Proving the ground-state spin of a seven-site cluster with nine bonds as the repulsion varies

The seven sites have one orbital each, and the nine bonds are 1–2–3–4–5–6, 1–4, 1–5, 1–7 and 3–7. The Hamiltonian is H = −t Σ hᵢⱼ + U Σ nᵢ↑nᵢ↓, where hᵢⱼ = Σσ (c†ᵢσ cⱼσ + h.c.) hops along a bond. Here t = 1, so energies are in units of t.

E(S) is the finite model's lowest energy with seven electrons and total spin S. Which spin is lowest at each point of 1 ≤ U ≤ 4?

Lower bounds are rounded down, intervals where the spin is proved are rounded inwards, and those that contain a crossing outwards. Percentages come from the printed intervals.

The one-electron levels are −2.846, −1.183, 0 (three times), 1.573 and 2.455, so seven free electrons leave an open shell, with three in the three orbitals at 0. Values on a grid prove nothing in between, but each E is a minimum of functions linear in U, and so is concave. It therefore lies above the chord through any two lower bounds, between their points, and below the straight line ⟨H(U)⟩ of any one trial state, whose slope is that state's number of doubly occupied sites. The lower bounds below come from verified Cholesky factorizations (the numbers of multiplets are 784 for S = 1/2 and 392 for S = 3/2; 1.3 s in all), and the lines from the lowest state at each point, rounded upwards.

U | E(1/2) ≥ | line above E(1/2) | E(3/2) ≥ | line above E(3/2) | other spins ≥
1 | −6.7232 | −7.926 + 1.2029U | −6.7656 | −7.9787 + 1.2132U | −4.5046
1.5 | −6.1524 | −7.7748 + 1.0817U | −6.1796 | −7.875 + 1.1303U | −4.1324
1.9 | −5.7383 | −7.619 + 0.99U | −5.7412 | −7.7581 + 1.0616U | −3.8496
2 | −5.6404 | −7.5758 + 0.9678U | −5.6359 | −7.724 + 1.0441U | −3.7811
2.5 | −5.1833 | −7.3382 + 0.862U | −5.1359 | −7.5246 + 0.9556U | −3.4532
4 | −4.0963 | −6.5056 + 0.6024U | −3.9025 | −6.6718 + 0.6924U | −2.6259

The lines above E(1/2) from U = 2.5 and 4 meet at U ≈ 3.2072, at a height of −4.5736. The nearest rival chord, under E(3/2), is at −4.5544 there and clears both ends too, so S = 1/2 on that whole interval. Between U = 1.9 and 2, the chord under E(1/2) minus the line −7.7581 + 1.0616U above E(3/2) goes from 0.00276 to −0.0055, which gives S = 3/2 from 1.9 up to 1.933. Between U = 2 and 1.9, the chord under E(3/2) minus the line −7.5758 + 0.9678U above E(1/2) goes from 0.0043 to −0.00422, which gives S = 1/2 from 2 down to 1.950. The points were chosen one at a time, each near the middle of a long stretch that was still open. Using every interval's chords and the lines from its two ends, they decide this much:

point added | proved | share of the range left open
1 and 4 | S = 3/2 on (1, 1.12); S = 1/2 on (3.46, 4) | 78%
2 | S = 3/2 on (1, 1.32); S = 1/2 on (1.98, 2.04) and (3.27, 4) | 63%
2.5 | S = 3/2 on (1, 1.32); S = 1/2 on (1.98, 4) | 22%
1.5 | S = 3/2 on (1, 1.77); S = 1/2 on (1.97, 4) | 6.7%
1.9 | S = 3/2 on (1, 1.933); S = 1/2 on (1.95, 4) | 0.57%

The quartet and the doublet cross somewhere in 1.933 ≤ U ≤ 1.950. At U = 1.9 their lines' slopes are 1.0616 and 0.99, so raising U favours the doublet.